Ranking eight arrangements of two electrons on charges 1/2, 3/2, 1/2 and 1/2 at R = 2.5 bohr

Two electrons (three for doublets and quartets) move in the continuum around fixed charges Z = 3/2, 1/2, 1/2 and 1/2. In atomic units Ĥ is the sum of h = −∇²/2 − ΣZ/r for each electron and the Coulomb energies among the electrons and among the centres. With R = 2.5, the shapes are:
(a) X(1), X(2), X(3) and X(4) lie on a line in that order, with spacing R, with charges (1/2, 3/2, 1/2, 1/2) (C∞v)
(b) X(1), X(2), X(3) and X(4) lie on a line in that order, with spacing R, with charges (3/2, 1/2, 1/2, 1/2) (C∞v)
(c) X(2), X(3) and X(4) form an equilateral triangle, at a distance R from X(1) at its centre, with charges (1/2, 3/2, 1/2, 1/2) (C2v, in the yz plane)
(d) X(2), X(3) and X(4) form an equilateral triangle, at a distance R from X(1) at its centre, with charges (3/2, 1/2, 1/2, 1/2) (D3h)
(e) X(1), X(2), X(3) and X(4) go round a square of side R, with charges (3/2, 1/2, 1/2, 1/2) (C2v, in the yz plane)
(f) X(1), X(2), X(3) and X(4) form a regular tetrahedron of edge R, with charges (3/2, 1/2, 1/2, 1/2) (C3v)
(g) X(1), X(2), X(3) and X(4) go round a rhombus of side R, whose angle at X(1) is 60°, with charges (1/2, 3/2, 1/2, 1/2) (C2v, in the yz plane)
(h) X(1), X(2), X(3) and X(4) go round a rhombus of side R, whose angle at X(1) is 60°, with charges (3/2, 1/2, 1/2, 1/2) (C2v, in the yz plane)
How are their lowest singlets, triplets and doublets ordered?

Bounds are rounded outwards (lower ones down, upper ones up). Widths come from the printed bounds.

Each shape's own Coulomb energy, and certified bounds on its lowest one-electron levels, are:

shape | centres' energy | lower bounds on the levels of h
(a) | (1/4)/2.5 + 2·(3/4)/2.5 + (1/4)/5 + (3/4)/5 + (1/4)/7.5 ≈ 0.933 | 1σ −1.6277, 2σ −0.8750, 3σ −0.7269
(b) | 2·(1/4)/2.5 + (3/4)/2.5 + (1/4)/5 + (3/4)/5 + (3/4)/7.5 = 0.8 | 1σ −1.4990, 2σ −0.8672, 3σ −0.6557
(c) | 2·(1/4)/2.5 + (3/4)/2.5 + (1/4)/4.33 + 2·(3/4)/4.33 ≈ 0.904 | 1a₁ −1.5654, 2a₁ −0.9479, 1b₂ −0.7265
(d) | 3·(3/4)/2.5 + 3·(1/4)/4.33 ≈ 1.073 | 1a₁′ −1.7257, 1e′ −0.8537, 2a₁′ −0.7644
(e) | 2·(1/4)/2.5 + 2·(3/4)/2.5 + (1/4)/3.536 + (3/4)/3.536 ≈ 1.083 | 1a₁ −1.6777, 2a₁ −0.9862, 1b₂ −0.8549
(f) | 3·(1/4)/2.5 + 3·(3/4)/2.5 = 1.2 | 1a₁ −1.7428, 2a₁ −1.0413, 1e −0.8415
(g) | 2·(1/4)/2.5 + 3·(3/4)/2.5 + (1/4)/4.33 ≈ 1.158 | 1a₁ −1.7367, 2a₁ −0.9773, 1b₂ −0.9007
(h) | 3·(1/4)/2.5 + 2·(3/4)/2.5 + (3/4)/4.33 ≈ 1.073 | 1a₁ −1.6547, 2a₁ −1.0192, 1b₂ −0.8029

The electrons' repulsion is positive, so filling those levels gives a lower bound, called bare. Bazley's bound restores part of the repulsion, by the Cauchy–Schwarz inequality 1/r₁₂ ≥ (Q r₁₂ Q)⁻¹ on a set Q of orbital pairs. Correlated Gaussians give the upper bound. If that lies below Bazley's bound ρ on the next level of the same symmetry (or a later one, if several are treated together), their residual, weighted by the inverse kinetic energy, gives a third lower bound (Temple and Lehmann). The lowest singlet has no node and so is totally symmetric, while for other spins the lower bounds are taken over every symmetry and Gaussians are tried in the likeliest. The leading configurations' weights are uncertified. Energies below include the centres' own, unrounded. Each enclosure's width is divided by the difference between the table's highest and lowest upper bounds, and braces group chains of overlapping enclosures.

singlet | lowest found | bare | Bazley | best enclosure | width
(a) | ¹Σ⁺ (1σ)² 85% | −2.323 | −1.574 | [−1.5362561, −1.5362411] | 0.010%
(b) | ¹Σ⁺ (1σ)² 76% | −2.198 | −1.473 | [−1.4367560, −1.4367254] | 0.021%
(c) | ¹A₁ (1a₁)² 76% | −2.227 | −1.510 | [−1.4752605, −1.4752441] | 0.011%
(d) | ¹A₁′ (1a₁′)² 88% | −2.379 | −1.620 | [−1.58466379, −1.58465572] | 0.0055%
(e) | ¹A₁ (1a₁)² 82% | −2.273 | −1.548 | [−1.5111251, −1.5111121] | 0.0088%
(f) | ¹A₁ (1a₁)² 84% | −2.286 | −1.559 | [−1.5274937, −1.5274512] | 0.029%
(g) | ¹A₁ (1a₁)² 85% | −2.316 | −1.578 | [−1.5432494, −1.5432376] | 0.0080%
(h) | ¹A₁ (1a₁)² 79% | −2.237 | −1.518 | [−1.4873522, −1.4873365] | 0.011%

So (d) < (g) < (a) < (f) < (e) < (h) < (c) < (b), with (d) the lowest of these by at least 0.04140632. Of 28 comparisons with the upper bounds, the bare bounds settle 0, Bazley's 20 and the best 28. Without the centres' energy the order is (f) < (g) < (d) < (e) < (h) < (a) < (c) < (b).

triplet | lowest found | bare | Bazley | best enclosure | width
(a) | ³Σ⁺ 1σ 2σ 86% | −1.570 | −1.242 | [−1.2381632, −1.2380680] | 0.057%
(b) | ³Σ⁺ 1σ 2σ 81% | −1.567 | −1.299 | [−1.2953744, −1.2953272] | 0.028%
(c) | ³A₁ 1a₁ 2a₁ 94% | −1.610 | −1.294 | [−1.2887213, −1.2887028] | 0.011%
(d) | ³E′ 1a₁′ 1e′ 93% | −1.507 | −1.133 | [−1.129112, −1.129008] | 0.063%
(e) | ³A₁ 1a₁ 2a₁ 95% | −1.582 | −1.238 | [−1.2323793, −1.2323496] | 0.018%
(f) | ³A₁ 1a₁ 2a₁ 96% | −1.585 | −1.205 | [−1.2003929, −1.2002984] | 0.057%
(g) | ³A₁ 1a₁ 2a₁ 95% | −1.557 | −1.183 | [−1.1770677, −1.1770178] | 0.030%
(h) | ³A₁ 1a₁ 2a₁ 94% | −1.601 | −1.261 | [−1.2580426, −1.2580199] | 0.014%

So (b) < (c) < (h) < (a) < (e) < (f) < (g) < (d), with (b) the lowest of these by at least 0.0066059. Of 28 comparisons with the upper bounds, the bare bounds settle 0, Bazley's 28 and the best 28. Without the centres' energy the order is (f) < (g) < (h) < (e) < (d) < (c) < (a) < (b).

doublet | lowest found | bare | Bazley | best enclosure | width
(b) | ²Σ⁺ | −3.066 | −1.853 | [−1.81549, −1.80767] | 23%
(c) | ²A₁ | −3.175 | −1.836 | [−1.836, −1.7880] | 143%
(e) | ²A₁ | −3.259 | −1.855 | [−1.855, −1.805] | 149%
(f) | ²A₁ | −3.327 | −1.839 | [−1.839, −1.795] | 131%
(h) | ²A₁ | −3.256 | −1.864 | [−1.8335, −1.8215] | 36%

No doublet was sought for (a) or (g), and none was enclosed for (d). For the others {(e), (f), (c), (h), (b)}. Within braces, (h) lies below (b). Of 10 comparisons with the upper bounds, the bare bounds settle 0, Bazley's 0 and the best 1. Without the centres' energy the order is (f) < {(e), (h)} < (c) < (b).